Raising a lower bound one Pauli string at a time: 6 electrons in 6 orbitals of glyoxylic acid with its C2–C3 bond stretched to 2.70 Å

Glyoxylic acid (C₂H₂O₃, SMILES O=CC(=O)O, with its heavy atoms numbered from the left), with its C2–C3 bond stretched from 1.53 to 2.70 Å. Bond lengths in Å: O1–C2 1.19; C3–O4 1.20. We keep 6 electrons in 6 localized RHF/6-31G orbitals, and freeze the other 32. Filled in the mean field: 1 = σ(C2–C3), 2 = π(O1–C2), 3 = π(C3–O4). Empty: 4 = π*(O1–C2), 5 = π*(C3–O4), 6 = σ*(O1–C2–C3).

We keep only the states in which each of the orbital pairs (1, 6), (2, 4) and (3, 5) holds one up and one down electron. Each electron is then a qubit, which is 0 in the first orbital of its pair and 1 in the second. Qubits 1, 2 and 3 are the pairs' up electrons, and 4, 5 and 6 their down electrons. Leaving out states can only raise the energy, so a lower bound for these qubits is not one for the whole active space. In Pauli strings, with rounded coefficients in millihartree and without its constant or any very small terms, H is defined as the average of this sum and its image under the exchange of qubits 1 ↔ 4, 2 ↔ 5 and 3 ↔ 6:
−47 X1 − 311 Z1 − 75 X2 − 412 Z2 + 87 X3 − 464 Z3 + 34 X1X2 + 16 X1Z2 − 20 Z1X2 − 5 Z1Z2 + 47 X1X3 − 27 X1Z3 + 23 Z1X3 − 12 Z1Z3 + 138 X1X4 + 78 X1Z4 + 21 Z1Z4 + 48 X1X5 + 24 X1Z5 − 20 Z1X5 − 4 Z1Z5 + 72 X1X6 − 44 X1Z6 + 33 Z1X6 − 17 Z1Z6 − 4 X2X3 + 2 X2Z3 − 2 Z2X3 + 163 X2X5 + 112 X2Z5 + 25 Z2Z5 − 4 X2X6 + 2 X2Z6 − 2 Z2X6 + 140 X3X6 − 139 X3Z6 + 41 Z3Z6

E₀ is the lowest eigenvalue of this H. Its energy is linear in the moments, the expectation values of Pauli strings. As H is real, we can take the state to be real, so that strings with an odd number of Y's have moment zero. We also average the state over the exchange, so that a string and its image have the same moment. Minimizing ⟨H⟩ over all values of the moments that meet a chosen set of necessary conditions is a semidefinite program, and gives a lower bound (the moment or sum-of-squares hierarchy, or bootstrap).

The conditions that we impose are:
- Box bounds: every moment is within ±1.
- The square O†O has ⟨O†O⟩ ≥ 0 for every real combination O of the operators in a chosen basis, so that their moment matrix ⟨A†B⟩ is positive semidefinite. The basis can hold 1 and any string on one or two qubits, times i if it has an odd number of Y's. Products follow from X² = Y² = Z² = 1, XY = iZ, YZ = iX and ZX = iY. A moment enters the program when it first appears in H or in a condition, so a larger basis can bring new unknowns. So we test a candidate on the known part of its matrix, leaving out the operators whose products with it are new moments.

This H is small enough to diagonalize, so we do that first. To make a trial state, we take the main kets of the exact lowest state, and optimize and round their amplitudes. This trial state, which we don't normalize, gives an upper bound. Its kets give the qubits in order, with Z = 1 on 0 and Z = −1 on 1.
ψ = 100|000000⟩ − 20|100100⟩ − 19|010010⟩ − 15|001001⟩ + 4|001000⟩ − 4|001100⟩ + 4|110110⟩ + 4|000001⟩ − 4|100001⟩ − 3|100000⟩ − 3|010000⟩ − 3|000100⟩ − 3|000010⟩ + 3|101101⟩ + 3|011011⟩ − 2|010100⟩ − 2|101100⟩ − 2|100010⟩ − 2|100101⟩ + |101001⟩ + |001101⟩
Its energy is U ≈ −1221.636, and its correlation energy, counted from its first ket, is 84. By the gap we mean U minus the lower bound, and by a gain or loss a rise or fall of the lower bound. We also use E₀ to judge our progress and decide when to stop.

We start with these operators in the basis:
Basis: 1, X1, iY1, Z1, X2, iY2, Z2, X3, iY3, Z3, X4, iY4, Z4, X5, iY5, Z5, X6, iY6, Z6
The bound is then −1243.86.

At each step we look for single operators or small groups that would rule out the current minimizer, and shortlist them, mainly by cheap estimates that use ψ. We try each candidate by solving again, and keep the one that raises the bound most per operator. Those that we show or work through are picked afterwards: the winner, and a sample that favours large gains and violations. Choices are made before rounding, and ties or very near ties are broken arbitrarily. Gains, losses and computed bounds follow from the rounded gaps, so a very small gain or loss shows as zero. Moments, matrix entries, weights and other diagnostics are each rounded from unrounded values, so they can disagree in the last digits, or show as zero when small. Numbers are computed in floating point unless they are called proved. Proved bounds are rounded outwards, and the windows between them come from the printed numbers, as do percentages. By the minimizer we mean the optimal moments, taken near their analytic centre if they aren't unique.

The dual solution is a certificate: it writes ⟨H⟩ as the bound plus nonnegative terms, such as weighted squares. A term's slack is its value in ψ, so the slacks add up to the gap and show where the bound, or ψ, falls short. In a tight certificate, an operator's square can therefore have a large weight only if the operator nearly annihilates ψ. A certificate's split into squares isn't unique, so squares that we quote in different places can come from different splits. If a square averages to −v at the minimizer, forcing it up to zero should raise the bound by about kv²/2, where k is its stiffness. A new operator often gains more than that, since it allows other squares too. One extra solve gives the stiffness of every square: 1/k = gᵀ(∇²Φ)⁻¹g, where g is the gradient of that average with respect to the independent moments, and Φ = −μ Σ log det is the interior-point solver's barrier, summed over the blocks and scalar inequalities, at the central path's point with μ = gap/200.

Step 1. The gap is 22.22. We try 30 candidates, and show 10.
Terms with most slack, taking at most one from each block: the square of X3 + X6 + 0.89 X2 + 0.89 X5 + … with weight 37 has 7.
The off-diagonal moments that lower the minimizer's energy most, relative to ψ, are ⟨X3X6⟩ = −0.38 (−0.29 in ψ; coefficient 140 in ⟨H⟩, counting every term with this moment), ⟨X2X5⟩ = −0.44 (−0.36 in ψ; coefficient 163 in ⟨H⟩), ⟨X1X4⟩ = −0.46 (−0.38 in ψ; coefficient 138 in ⟨H⟩) and ⟨X3⟩ = 0.041 (0.069 in ψ; coefficient 87 in ⟨H⟩).
add | lowest eigenvector of the enlarged matrix | eigenvalue −v | eigenvector's square in ψ | k | kv²/2 | gain
iX1Y4 | 0.6 Z4 + 0.6 Z1 + 0.4 iX1Y4 − 0.2 + … | −0.25 | 0.044 | 320 | 10 | 6.10
iY1X4 | 0.6 Z1 + 0.6 Z4 + 0.4 iY1X4 − 0.2 + … | −0.25 | 0.044 | 320 | 10 | 6.10
Y1Y4 | 0.4 Z1 + 0.4 Z4 + 0.3 Y1Y4 − 0.8 + … | −0.12 | 0.014 | 1700 | 12 | 5.74
iY2X5 | 0.6 Z2 + 0.6 Z5 + 0.4 iY2X5 − 0.2 + … | −0.23 | 0.047 | 370 | 10 | 6.60
iY2Z5 | 0.7 iY2 + 0.4 X2 − 0.4 iY2Z5 + 0.3 X5 + … | −0.14 | 0.018 | 820 | 8.0 | 6.03
Z2X5 | 0.7 X5 + 0.4 iY5 − 0.4 Z2X5 − 0.3 iY2 + … | −0.14 | 0.019 | 820 | 8.0 | 6.10
iX3Y6 | 0.6 Z6 + 0.6 Z3 + 0.4 iX3Y6 − 0.2 + … | −0.18 | 0.058 | 450 | 7.3 | 7.82
X3Z6, iY3Z6 | 0.5 iY3 + 0.5 X3 − 0.5 X3Z6 − 0.5 iY3Z6 + … | −0.28 | 0.003 | 220 | 8.6 | 7.89
Y3Y6 | 0.4 Z3 + 0.4 Z6 + 0.3 Y3Y6 − 0.8 + … | −0.086 | 0.0083 | 2400 | 8.9 | 7.43
Z5Z6 | 0.5 Z5 + 0.5 Z6 − 0.5 Z5Z6 − 0.5 + … | −0.15 | 0.003 | 25 | 0.28 | 0.11
We keep iX3Y6. The new certificate has iX3Y6 in the square of X3 + 0.95 iY3 − 0.34 Z6 − 0.19 iX3Y6 + 0.53 + …, with weight 172, and its cross terms with iX3Y6 supply 22 of the coefficient 140 of ⟨X3X6⟩ in ⟨H⟩.

Step 2. The gap is 14.40. We try 30 candidates, and show 11.
(a) The minimizer has ⟨Z2Z5⟩ = 0.61 (1.00 in ψ), ⟨Z2⟩ = 0.90, ⟨X2X5⟩ = −0.44 and ⟨Y2Y5⟩ = 0.44. For O = Z2 + Z5 + 0.8 iX2Y5 − 1.6,
⟨O†O⟩ = 5.2 + 2⟨Z2Z5⟩ − 1.6⟨Y2Y5⟩ − 6.4⟨Z2⟩ + 1.6⟨X2X5⟩ = 5.20 + 1.22 − 0.70 − 5.76 − 0.70 = −0.74, against 0.086 in ψ.
Adding iX2Y5 would bring in 5 new moments, and give the enlarged matrix the lowest eigenvalue −0.22, whose eigenvector's square has stiffness 410, which suggests a gain of 10. It gains 6.57.
(b) The minimizer has ⟨Z1Z2⟩ = 1.00 (0.85 in ψ) and ⟨X1X4⟩ = −0.45. For O = Z1 − 0.9 Z2 + 0.4 iY1X4,
⟨O†O⟩ = 1.97 − 1.8⟨Z1Z2⟩ + 0.8⟨X1X4⟩ = 1.970 − 1.800 − 0.360 = −0.190, against 0.13 in ψ.
Adding iY1X4 would bring in 5 new moments, and give eigenvalue −0.23 and stiffness 340, so we expect 9.0. It gains 5.77.
Gains from other candidates: iX1Y4 → 5.77; Z1X4 → 5.45; Z1Z4 → 2.40; X2X5 → 6.08; X2Z5 → 6.12; Y2Y5 → 6.07; Z2X5 → 6.12; Z2Z5 → 2.38; Z4Z6 → 0.10.
We keep iX2Y5. The new certificate has iX2Y5 in the square of X2 + 0.94 iY2 + 0.19 iX2Y5 − 0.38 + …, with weight 154.

Step 3. The gap is 7.83. We try 29 candidates, and show 7.
The minimizer has ⟨Z1Z4⟩ = 0.57 (0.99 in ψ), ⟨Z1⟩ = 0.88, ⟨X1X4⟩ = −0.45 and ⟨Y1Y4⟩ = 0.45. For O = Z1 + Z4 + 0.8 iX1Y4 − 1.5,
⟨O†O⟩ = 4.89 + 2⟨Z1Z4⟩ − 1.6⟨Y1Y4⟩ − 6⟨Z1⟩ + 1.6⟨X1X4⟩ = 4.89 + 1.14 − 0.72 − 5.28 − 0.72 = −0.69, against 0.14 in ψ.
Adding iX1Y4 would bring in 6 new moments, and give eigenvalue −0.22 and stiffness 340, so we expect 8.2, except that a gain can't exceed the gap. It gains 5.80.
Gains from other candidates: X1Z4 and iY1Z4 → 5.98; X1Z4, iY1Z4 and Z1X4 → 6.03; iY1X4 → 5.80; Y1Y4 → 5.62; Z1X4 → 5.61; iZ1Y4 → 5.26.
We keep iX1Y4.

Step 4. The gap is 2.031. We try 30 candidates, and show 9.
Terms with most slack: the square of X2 + 0.9 iY2 + 0.45 X5 + 0.29 Z5 + … with weight 160 has 1.1.
The minimizer has ⟨Z1Z3⟩ = 0.841 (0.871 in ψ), ⟨Z1⟩ = 0.912 and ⟨Z3⟩ = 0.946. For O = Z1 + Z3 − Z1Z3 − 1,
⟨O†O⟩ = 4 + 4⟨Z1Z3⟩ − 4⟨Z3⟩ − 4⟨Z1⟩ = 4.000 + 3.364 − 3.784 − 3.648 = −0.068, against 0.020 in ψ.
Adding Z1Z3 would bring in 10 new moments, and give eigenvalue −0.018 and stiffness 470, so we expect 0.076. It gains 0.039.
Other candidates:
add | eigenvector | −v | in ψ | k | kv²/2 | gain
Z1X4 | 0.7 iY1 + 0.5 X1 − 0.4 X4 + 0.3 Z1X4 + … | −0.0012 | 0.0018 | 38000 | 0.027 | 0.080
iY2X4 | 0.6 Z2 + 0.4 Z4 + 0.08 iY2X4 − 0.3 + … | −0.0062 | 0.0045 | 710 | 0.014 | 0.272
Y2Y4 | 0.6 X1 + 0.6 iY1 + 0.3 Z4 + 0.05 Y2Y4 + … | −0.0021 | 0.0035 | 25000 | 0.055 | 0.102
X3Z6, iY3Z6 | 0.5 X3 + 0.5 iY3 − 0.5 X3Z6 − 0.5 iY3Z6 + … | −0.0052 | 0.00058 | 3700 | 0.050 | 0.071
Y4Y5 | 0.7 X1 + 0.6 iY1 + 0.3 X4 + 0.04 Y4Y5 + … | −0.0012 | 0.0038 | 74000 | 0.053 | 0.068
X4Z6, iY4Z6 | 0.5 X4 − 0.5 X4Z6 + 0.5 iY4 − 0.5 iY4Z6 + … | −0.018 | 0.0052 | 450 | 0.073 | 0.070
Z4X6, iZ4Y6 | 0.5 X6 − 0.5 Z4X6 + 0.5 iY6 − 0.5 iZ4Y6 + … | −0.019 | 0.0044 | 420 | 0.076 | 0.129
Z4Z6 | 0.5 Z6 + 0.5 Z4 − 0.5 Z4Z6 − 0.5 + … | −0.018 | 0.0050 | 470 | 0.076 | 0.039
We keep iY2X4.

Step 5. The gap is 1.759. We try 30 candidates, and show 8.
The minimizer has ⟨Z1Z3⟩ = 0.843 (0.871 in ψ), ⟨Z1⟩ = 0.913 and ⟨Z3⟩ = 0.946. For O = X6 + iY6 − Z4X6 − iZ4Y6,
⟨O†O⟩ = 4 − 4⟨Z3⟩ − 4⟨Z1⟩ + 4⟨Z1Z3⟩ = 4.000 − 3.784 − 3.652 + 3.372 = −0.064, against 0.020 in ψ.
Adding Z4X6 and iZ4Y6 would bring in 16 new moments, and give eigenvalue −0.018 and stiffness 610, so we expect 0.10. They gain 0.121, and separately they gain 0.038 and 0.062.
Other candidates:
add | eigenvector | −v | in ψ | k | kv²/2 | gain
Z1Z3 | 0.5 Z3 + 0.5 Z1 − 0.5 Z1Z3 − 0.5 + … | −0.016 | 0.0050 | 680 | 0.087 | 0.057
iY1X6 | 0.4 X3 + 0.4 iY3 + 0.08 iY1X6 − 0.6 + … | −0.0042 | 0.0033 | 11000 | 0.10 | 0.070
Y1Y6 | 0.4 X3 + 0.4 iY3 + 0.07 Y1Y6 − 0.5 + … | −0.0038 | 0.0029 | 11000 | 0.079 | 0.057
iZ1Y6 | 0.4 iY6 + 0.4 X1 − 0.1 iZ1Y6 + 0.5 + … | −0.0031 | 0.0038 | 11000 | 0.053 | 0.122
iX3Y4 | 0.4 X6 + 0.4 iY6 + 0.07 iX3Y4 − 0.6 + … | −0.0036 | 0.0032 | 13000 | 0.084 | 0.098
iY3X4 | 0.4 X1 + 0.4 iY1 − 0.08 iY3X4 + 0.7 + … | −0.0041 | 0.0032 | 13000 | 0.11 | 0.084
Z4Z6 | 0.5 Z6 + 0.5 Z4 − 0.5 Z4Z6 − 0.5 + … | −0.016 | 0.0050 | 680 | 0.087 | 0.057
We keep iZ1Y6.

Step 6. The gap is 1.637. We try 29 candidates, and show 9.
add | eigenvector | −v | in ψ | k | kv²/2 | gain
X1Z4 | 0.5 X1 − 0.5 iY4 + 0.4 iY1 − 0.3 X1Z4 + … | −0.00084 | 0.0019 | 52000 | 0.018 | 0.019
Z1X4 | 0.5 X4 − 0.5 iY1 − 0.4 Z1X4 + 0.3 + … | −0.0018 | 0.0034 | 15000 | 0.024 | 0.083
iY1X6 | 0.4 Z6 − 0.3 iY6 + 0.06 iY1X6 − 0.6 + … | −0.0011 | 0.0013 | 26000 | 0.016 | 0.070
Y2Y4, iZ4Y6 | 0.6 iZ1Y6 − 0.5 iZ4Y6 + 0.4 iY2X4 − 0.4 Y2Y4 + … | −0.033 | 0.037 | 16 | 0.009 | 0.041
X2X5 | 0.6 iX2Y5 + 0.6 X2X5 − 0.4 X5 − 0.3 iY5 + … | −0.0027 | 0.0039 | 1500 | 0.005 | 0.014
X3Z6, iY3Z6 | 0.5 iY3 − 0.5 iY3Z6 + 0.5 X3 − 0.5 X3Z6 + … | −0.0035 | 0.00060 | 4200 | 0.026 | 0.033
iY3Z6 | 0.5 iY3 + 0.5 X6 + 0.4 X3 − 0.2 iY3Z6 + … | −0.00065 | 0.00091 | 73000 | 0.015 | 0.022
Z3X6 | 0.6 iY3 − 0.5 X6 − 0.4 iY6 + 0.2 Z3X6 + … | −0.00079 | 0.00089 | 55000 | 0.017 | 0.032
iZ4Y6 | 0.5 iZ1Y6 − 0.4 iZ4Y6 + 0.3 Z6 − 0.3 + … | −0.0050 | 0.010 | 390 | 0.005 | 0.034
We keep Z1X4. The new certificate has Z1X4 in the square of iY1 + 0.96 X1 + 0.4 Z4 + 0.27 Z1X4 + …, with weight 89, and its cross terms with Z1X4 supply 48 of the coefficient 138 of ⟨X1X4⟩ in ⟨H⟩.

With 6 operators added, the bound is −1223.190 and the gap is 1.554. We stop here, because little is left to gain in this way.

Putting every allowed operator into the basis would leave a gap of 1.145.

The sum-of-squares certificate for the conditions that we chose, rounded to rational numbers and verified in exact arithmetic, proves E₀ ≥ −1223.191. These are some of its main squares:
weight | operator | slack
165 | X3 + 0.95 iY3 − 0.37 Z6 + 0.52 + … | 0.41
123 | X1 + 0.96 iY1 + 0.37 Z4 − 0.43 + … | 0.39
94 | X2 + 0.79 iY2 + 0.74 X5 − 0.67 + … | 0.56
40 | Z2 + 0.29 iX2Y5 − 0.24 Z5 − 0.9 + … | 0.09
13 | X4 + 0.81 iY4 − 0.49 iY5 − 0.44 X5 + … | 0.04
12 | iY6 + 0.77 X6 − 0.57 Z6 − 0.5 Z4 + … | 0.05
To see why X3 and iY3 go together, note that X3|000000⟩ = −iY3|000000⟩. So this ket of ψ is annihilated by X3 + iY3. Its square averages to 0.10 in ψ, against 1.0 for X3 alone.
Note that X1|000000⟩ = −iY1|000000⟩. So this ket of ψ is annihilated by X1 + iY1. Its square averages to 0.17 in ψ, against 1.0 for X1 alone.
Note that X2|000000⟩ = −iY2|000000⟩. So this ket of ψ is annihilated by X2 + iY2. Its square averages to 0.14 in ψ, against 1.0 for X2 alone.

With the trial state, we have proved −1223.191 ≤ E₀ ≤ −1221.635, a window of 1.556, or 1.9% of ψ's correlation energy. Our earlier diagonalization gave E₀ ≈ −1222.781, so the lower bound is off by 0.410 and the upper by 1.146.